Three spinless fermions in a box with two barriers, in one dimension

Three spinless fermions (ħ = m = 1) move in the continuum between hard walls at x = ±3, in the potential v(x) = 4χ[−1.25, −0.75] + 4χ[0.5, 1.5], where χ is 1 on its interval and 0 elsewhere. They have the Gaussian repulsion w(r) = 2 exp(−r²). E is the lowest level, and E′ the second level.

Bounds, including those on one-particle levels and Onsager's cost, are rounded outwards (lower ones down, upper ones up). Tabulated gaps come from the printed numbers.

The lowest one-particle levels are:
orbital | free wavenumber | energy to first order in v | certified at least
1 | (1/6)π | 0.137 + 1.483 | 0.954
2 | (1/3)π | 0.548 + 1.435 | 1.320
3 | (1/2)π | 1.234 + 0.275 | 1.456
4 | (2/3)π | 2.193 + 1.276 | 3.769
5 | (5/6)π | 3.427 + 1.187 | 4.730
Dropping w gives E ≥ 0.954 + 1.320 + 1.456 = 3.730.

Onsager: w is positive definite, so the three particles with countercharges 0.9, 0.9 and 0.9 at −2, 0 and 2 have energy ≥ 0, self-terms included. In place of their repulsion, v gains 0.9w(|x + 2|) + 0.9w(|x|) + 0.9w(|x − 2|), at a cost of ½(3 + 0.9² + 0.9² + 0.9²)w(0) + 1.62w(2) + 0.81w(4) ≤ 5.490. The new levels give E ≥ 2.600 + 2.991 + 3.137 − 5.490 = 3.238, worse than dropping w.

A preliminary trial state gives E ≤ 4.02. Bazley's inequality w ≥ P[P(w + c)⁻¹P]⁻¹P − c holds for any projection P and shift c > 0. If P keeps the orbital products with energy under the cutoff 4.02 + 3c, all others stay at or above 4.02, and a finite matrix gives the bound. Projected singly, the pairs in the orbitals (1,2,3), even or odd under exchange, would trade means for harmonic means:
pair | number | ⟨w⟩ | 1/⟨1/(w + 0.7)⟩ − 0.7
(1,2) odd | 1 | 0.515 − 0.381 ≈ 0.134 | 0.085
(1,3) odd | 1 | 0.340 − 0.232 ≈ 0.108 | 0.069
(2,3) odd | 1 | 0.633 − 0.565 ≈ 0.068 | 0.047
First order is about 3.730 + 0.134 + 0.108 + 0.068 ≈ 4.040. The cutoff 6.12 keeps two states and gives 3.946. The best trial state's main configurations in the first eight orbitals have these uncertified weights.
orbitals | energy | in that matrix's lowest state | in the best trial state
(1,2,3) | 0.954 + 1.320 + 1.456 = 3.730 | 0.9999 | 0.9935
(2,3,4) | 1.320 + 1.456 + 3.769 = 6.545 | left out | 0.0036
(2,3,5) | 1.320 + 1.456 + 4.730 = 7.506 | left out | 0.0007
(1,3,4) | 0.954 + 1.456 + 3.769 = 6.179 | left out | 0.0006
(1,2,5) | 0.954 + 1.320 + 4.730 = 7.004 | left out | 0.0003
(1,2,4) | 0.954 + 1.320 + 3.769 = 6.043 | 0.0001 | 0.0002
all others | – | under 0.0005 | 0.0011

Rayleigh–Ritz gives upper bounds, and gaps are relative to w's effect, 0.287.
c | cutoff | states | lower | upper | gap | time
0.7 | 6.12 | 2 | 3.946 | 4.043 | 34% | 20 ms
1.5 | 8.52 | 10 | 4.004 | 4.024 | 7.0% | 20 ms
3 | 13.02 | 26 | 4.0157 | 4.0178 | 0.73% | 30 ms
7 | 25.02 | 111 | 4.01678 | 4.01724 | 0.16% | 30 ms
15 | 49.02 | 389 | 4.01679 | 4.01723 | 0.15% | 80 ms
30 | 94.02 | 1199 | 4.01679 | 4.01723 | 0.15% | 0.65 s
So 4.01679 ≤ E ≤ 4.01723. Even without w, the enclosures of the orbital energies would leave a gap of 0.00048. The trial state has ⟨Σw⟩ ≈ 0.262 and largest natural occupations 1.000, 1.000, 0.999, 0.001.

The same method encloses the other states.
state | bound without w | main orbitals and weight | lower | upper | minus E
second level | 6.043 | (1,2,4), 52% | 6.71910 | 6.71988 | [2.70187, 2.70309]
third level | 6.179 | (2,3,4), 65% | 7.19614 | 7.19685 | [3.17891, 3.18006]

Other repulsions give:
w | E | E′ − E
0.2 exp(−r²) | [3.76265, 3.76314] | [2.38037, 2.38165]
0.5 exp(−r²) | [3.80776, 3.80824] | [2.45717, 2.45844]
exp(−r²) | [3.88033, 3.88080] | [2.55386, 2.55512]
3 exp(−r²) | [4.14335, 4.14377] | [2.81425, 2.81544]